Temple and Lehmann bounds for a hypernuclear Woods–Saxon well in the p wave

In the continuum in three dimensions, H = −18∇² + V(r), in MeV and fm, with V(r) = −28/(1 + e^((r − 3.75)/0.625)). Bound the lowest level E with ℓ = 1, using N-term polynomials in r times r² e^(−0.7r) or in r² times r² e^(−0.125r²) as reduced radial functions. Errors are relative to the binding energy.

Bounds are rounded outwards (lower ones down, upper ones up). Errors and the gap come from the printed numbers.

Temple's bound, E ≥ ⟨H⟩ − σ²/(ρ − ⟨H⟩) with σ² = ⟨H²⟩ − ⟨H⟩², follows from (H − E)(H − ρ) ≥ 0. It needs a ρ above ⟨H⟩ and no higher than the rest of this sector's spectrum. Bargmann's limit on the number of levels, ∫ r max(−V, 0) dr/54 ≈ 3.979, doesn't exclude a second one, but a validated node count does, so ρ = 0. For reference, node counting gives −8.451892 < E < −8.451891. The tables give the N-term Ritz upper bound, that state's variance and Temple bound, and Lehmann's lower bound. Brackets give errors from the middle of the node count's interval.

For u = r² e^(−0.7r), Hu/u = 50.4/r − 8.82 − 28/(1 + e^(1.6r − 6)). ⟨1/r⟩ = 7/20 = 0.35 and ⟨1/(1 + e^(1.6r − 6))⟩ ≈ 0.5707103, so ⟨H⟩ ≈ −7.15989. The square is 2540.16/r² − 889.056/r + 77.7924 − 2822.4/(r(1 + e^(1.6r − 6))) + 493.92/(1 + e^(1.6r − 6)) + 784/(1 + e^(1.6r − 6))², so ⟨H²⟩ ≈ 414.893 − 311.170 + 77.792 − 707.312 + 281.885 + 347.755 ≈ 103.84 and σ² ≈ 52.58. Temple subtracts 52.58/7.160 ≈ 7.344.
With u normalized and ru added, the matrices of 1, H and H² are S ≈ [[1, 3.57143], [3.57143, 15.3061]], H ≈ [[−7.15989, −23.711], [−23.711, −65.0901]] and G ≈ [[103.845, 211.907], [211.907, 818.224]]. From the unrounded entries, Ritz's equation is λ² + 2.08382λ − 37.7003 ≈ 0. Lehmann's bound, the best Temple bound in the span, is the root below ρ of det(G − ρH − λ(H − ρS)), here λ² − 26.7077λ − 416.573 ≈ 0.
N | Ritz | its σ² | its Temple bound | Lehmann
1 | −7.15 (15%) | 52.6 | −14.51 (72%) | −14.51 (72%)
2 | −7.269 (14%) | 70.87 | −17.02 (101%) | −11.04 (31%)
3 | −7.859 (7.0%) | 21.9 | −10.65 (26%) | −9.64 (14%)
4 | −8.30 (1.8%) | 9.28 | −9.42 (11%) | −9.28 (9.8%)
6 | −8.362 (1.1%) | 10.94 | −9.68 (15%) | −8.81 (4.2%)
8 | −8.435 (0.20%) | 1.69 | −8.64 (2.2%) | −8.61 (1.9%)
At N = 8 (2.1 s), the Ritz state's innermost 1% of probability carries 42% of σ², and its outermost 1% carries 10%.

For u = r² e^(−0.125r²), Hu/u = 22.5 − 1.125r² − 28/(1 + e^(1.6r − 6)). ⟨r²⟩ = 10 and ⟨1/(1 + e^(1.6r − 6))⟩ ≈ 0.7009498, so ⟨H⟩ ≈ −8.37659. The square is 506.25 − 50.625r² + 1.265625r⁴ − 1260/(1 + e^(1.6r − 6)) + 63r²/(1 + e^(1.6r − 6)) + 784/(1 + e^(1.6r − 6))², so ⟨H²⟩ ≈ 506.2500 − 506.2500 + 177.1875 − 883.1968 + 343.2476 + 435.0468 ≈ 72.285 and σ² ≈ 2.118. Temple subtracts 2.118/8.377 ≈ 0.2528.
Adding r²u gives S ≈ [[1, 10], [10, 140]], H ≈ [[−8.37659, −85.0545], [−85.0545, −542.806]] and G ≈ [[72.2852, 758.993], [758.993, 11617.1]]. From the unrounded entries, Ritz's equation is λ² + 0.360997λ − 67.1849 ≈ 0. Lehmann's is λ² − 2.76753λ − 98.1162 ≈ 0.
N | Ritz | its σ² | its Temple bound | Lehmann
1 | −8.376 (0.90%) | 2.12 | −8.63 (2.1%) | −8.63 (2.1%)
2 | −8.379 (0.86%) | 2.22 | −8.65 (2.3%) | −8.62 (2.0%)
3 | −8.406 (0.54%) | 1.96 | −8.64 (2.2%) | −8.61 (1.9%)
4 | −8.4482 (0.044%) | 0.2265 | −8.476 (0.29%) | −8.475 (0.27%)
6 | −8.45139 (0.0059%) | 0.0390 | −8.4561 (0.050%) | −8.4555 (0.043%)
8 | −8.45162 (0.0032%) | 0.0282 | −8.4550 (0.037%) | −8.4542 (0.027%)
At N = 8 (2.3 s), the Ritz state's innermost 1% of probability carries 13% of σ², and its outermost 1% carries 19%.

With ρ = 0, the tables give at best −8.4542 ≤ E ≤ −8.45162, a gap of 0.031%.